A moment bootstrap for the t–J model on the comb at n = 5/6

Spin-½ electrons move on an infinite one-dimensional lattice with sites A and B in each cell, and the operators c are projected so that no site is doubly occupied. Each cell's bonds, with the far end's cell offset in brackets, are of two types:
  α (backbone): A–A(1), with t = 1, J = 0.3
  β (teeth): A–B, with t = 1.5, J = 0.68
Coordination numbers are 3 for A, and 1 for B.

  H = Σ_bonds [−t T_ij + J(S_i·S_j − (1/4) n_i n_j)],

with T_ij = Σ_σ (c†_iσ c_jσ + h.c.), n_i = n_i↑ + n_i↓ and S_i the spin at i. There are n = 5/6 electrons per site, or 5/3 per cell, and e is the ground-state energy per site. Which families of operators raise the lower bound on e most?

Bounds on e are rounded outwards (lower ones down, upper ones up). Gaps and percentages come from the rounded bounds.

For any operators O_a, the matrix ⟨O_a† O_b⟩ is positive semidefinite. The expectation values (moments) of a ground state averaged over the symmetries of H obey this. So the least energy of all symmetric moments that do, and that have the given density, is a lower bound, which a sum of squares certifies. Sites are named by position, so B1 is site B of cell 1. The equations of motion
  [c↑(A1), H] = −[c↑(A0) + c↑(A2)] − 1.5 c↑(B1) − 0.075 [n(A0) + n(A2)] c↑(A1) + 0.15([S(A0) + S(A2)]·σ c(A1))↑ + 0.5 n(A1) [c↑(A0) + c↑(A2)] − (S(A1)·σ [c(A0) + c(A2)])↑ − 0.17 n(B1) c↑(A1) + 0.34(S(B1)·σ c(A1))↑ + 0.75 n(A1) c↑(B1) − 1.5(S(A1)·σ c(B1))↑,
  [c↑(B0), H] = −1.5 c↑(A0) − 0.17 n(A0) c↑(B0) + 0.34(S(A0)·σ c(B0))↑ + 0.75 n(B0) c↑(A0) − 1.5(S(B0)·σ c(A0))↑
suggest which O to try, with σ the Pauli matrices.

Positive density matrices on single bonds, kept throughout, give e ≥ −0.7693. At that optimum the amplitudes g = ⟨c†_i↑ c_j↑⟩ around site A have Σg² = 2 × 0.119² + 0.076² ≈ 0.034, within Pauli's limit ⟨n↑⟩(1 − ⟨n↑⟩) = 0.381 × 0.619 ≈ 0.236. Operators are taken from windows: those of radius 0 to 5, counted in bonds, around the sites A0 A1 hold 2, 6, 10, 14, 18 and 22 sites. Taking as O every c_i and c†_i in the largest window gains nothing at this precision. That optimum has Σg² = 2 × 0.119² + 0.076² ≈ 0.034. The site is empty, spin up or spin down with probabilities 0.237, 0.3815 and 0.3815, and Cauchy–Schwarz limits Σg² to 0.237 × 0.3815 ≈ 0.090.

Upper bounds come from trial states. Uncorrelated sites, filled at random, have energy −49/576. A Fermi sea with one fixed spin direction on each site in a tripled cell (a net spin of 0.08 per site, densities that differ by up to 0.36 on equivalent sites) gives e ≤ −0.4574. Matrix-product states of bond dimension 16, 40 and 100 give e ≤ −0.6438, −0.6444 and −0.6446. A gap is the distance from a lower bound to −0.6446, relative to the energy −49/576 + 0.6446 ≈ 0.5595 gained over the uncorrelated sites.

Each round now tries every remaining family and keeps the best. One-site operators fill the window of radius 4, and the others that of radius 3, which has 13 bonds. Here a pair i, j is a bond; a triple i, j, k is any three connected sites; l is two bonds from i; ñ_i = n_i − 2/3. Adjoints and all spin components are included. The 5-site ρ is the density matrix of the sites A0 B0 A1 B1 A2. A ground state also has ⟨[H, O]⟩ = 0, which is tried for number-conserving O of low degree whose equation needs no new moments. Trials above a size limit were skipped. Each entry is the rise of the rounded lower bound, in percent of the distance 0.1247 from −0.7693 to the upper bound, and 0 stands for anything under 0.05.
family | new moments at first | round 1 | round 2 | round 3 | round 4 | round 5 | round 6
{n_i, S_i, c†_i c_j} | 164 | 31.0 | 7.3 | kept | kept | kept | kept
c_i c_j | 34 | 0 | 0 | 0 | 0 | 0 | 0
ñ_i c_j | 115 | 0 | 1.2 | 0 | 0.4 | 0.2 | kept
S_i c_j | 167 | 69.6 | 4.9 | 0.6 | kept | kept | kept
S_i S_j | 49 | 21.7 | 0 | 0.6 | 0.3 | 0.1 | not tried
c†_i c_j c_k | 1193 | 0 | not tried | not tried | not tried | not tried | not tried
c_i c_j c_k | 181 | 0 | 0 | 0 | 0 | 0 | not tried
S_i c_l | 295 | 0 | 1.9 | 0 | 1.8 | kept | kept
5-site ρ | 510 | 77.6 | kept | kept | kept | kept | kept
⟨[H, O]⟩ = 0 | 0 | no equations | 1.3 | 0.4 | 0.4 | 0.2 | 0.3
Once 5-site ρ is in, the gain from S_i c_l grows from 0% to 1.9%. Once S_i c_j is in, the gain from S_i c_l grows from 0% to 1.8%. Most of what S_i c_j offered in round 1 is also supplied by 5-site ρ. Most of what {n_i, S_i, c†_i c_j} offered in round 1 is also supplied by 5-site ρ.

In the ladder each row adds to those above it. The last columns are some uncertified means at one optimum. Sums and limits use their unrounded values.
added | moments | largest matrix | seconds for this solve alone | lower bound | gap | T_ij on α | S_i·S_j on α | n_i n_j on α | T_ij on β | S_i·S_j on β | Σg² | its Cauchy–Schwarz limit
bonds only | 8 | 2 | <0.1 | −0.7693 | 22% | 0.474 | −0.394 | 0.526 | 0.302 | −0.500 | 0.034 | 0.090
c_i | 37 | 22 | <0.1 | −0.7693 | 22% | 0.474 | −0.394 | 0.526 | 0.302 | −0.500 | 0.034 | 0.090
5-site ρ | 547 | 30 | 0.6 | −0.6725 | 5.0% | 0.443 | −0.062 | 0.519 | 0.298 | −0.416 | 0.030 | 0.091
{n_i, S_i, c†_i c_j} | 679 | 45 | 0.9 | −0.6634 | 3.4% | 0.402 | −0.068 | 0.541 | 0.304 | −0.432 | 0.026 | 0.090
S_i c_j | 815 | 48 | 1 | −0.6626 | 3.2% | 0.402 | −0.077 | 0.541 | 0.305 | −0.426 | 0.026 | 0.089
S_i c_l | 1260 | 84 | 3 | −0.6604 | 2.8% | 0.400 | −0.074 | 0.541 | 0.305 | −0.423 | 0.026 | 0.089
ñ_i c_j | 1521 | 110 | 5 | −0.6601 | 2.8% | 0.399 | −0.075 | 0.541 | 0.305 | −0.422 | 0.026 | 0.089
⟨[H, O]⟩ = 0 | 1521 | 110 | 5 | −0.6597 | 2.7% | 0.401 | −0.070 | 0.536 | 0.302 | −0.427 | 0.026 | 0.090
A spin with three neighbours has Σ_j S_i·S_j ≥ −1.25. In the row 'c_i', site A holds a spin with probability 0.763, which allows −0.954, yet the sum is −1.289. The later rows respect this to 0.01 at that site.

From the bound −0.6597 after round 6, leaving out 5-site ρ costs 0.0053; S_i c_j costs 0.0031; S_i c_l costs 0.0018; c_i costs 0.0012; {n_i, S_i, c†_i c_j} costs 0.0006; ñ_i c_j costs 0.0004; ⟨[H, O]⟩ = 0 costs 0.0004.

The gap 0.0151 of the best bound splits among the terms of H by the difference of their uncertified means:
term | coefficient per site | mean in the bound | in the best trial state | part of the gap
T_ij on α bonds | −0.5 | 0.4013 | 0.3625 | 0.0194
S_i·S_j on α bonds | 0.15 | −0.0704 | −0.0625 | 0.0012
n_i n_j on α bonds | −0.0375 | 0.5357 | 0.5574 | −0.0008
T_ij on β bonds | −0.75 | 0.3022 | 0.3062 | −0.0030
S_i·S_j on β bonds | 0.34 | −0.4268 | −0.4315 | −0.0016
n_i n_j on β bonds | −0.085 | 0.6669 | 0.6676 | −0.0001

Result: −0.6597 ≤ e ≤ −0.6446, a gap of 2.7%. The best mean-field energy found, −0.4574, is too high by 0.1872 to 0.2023.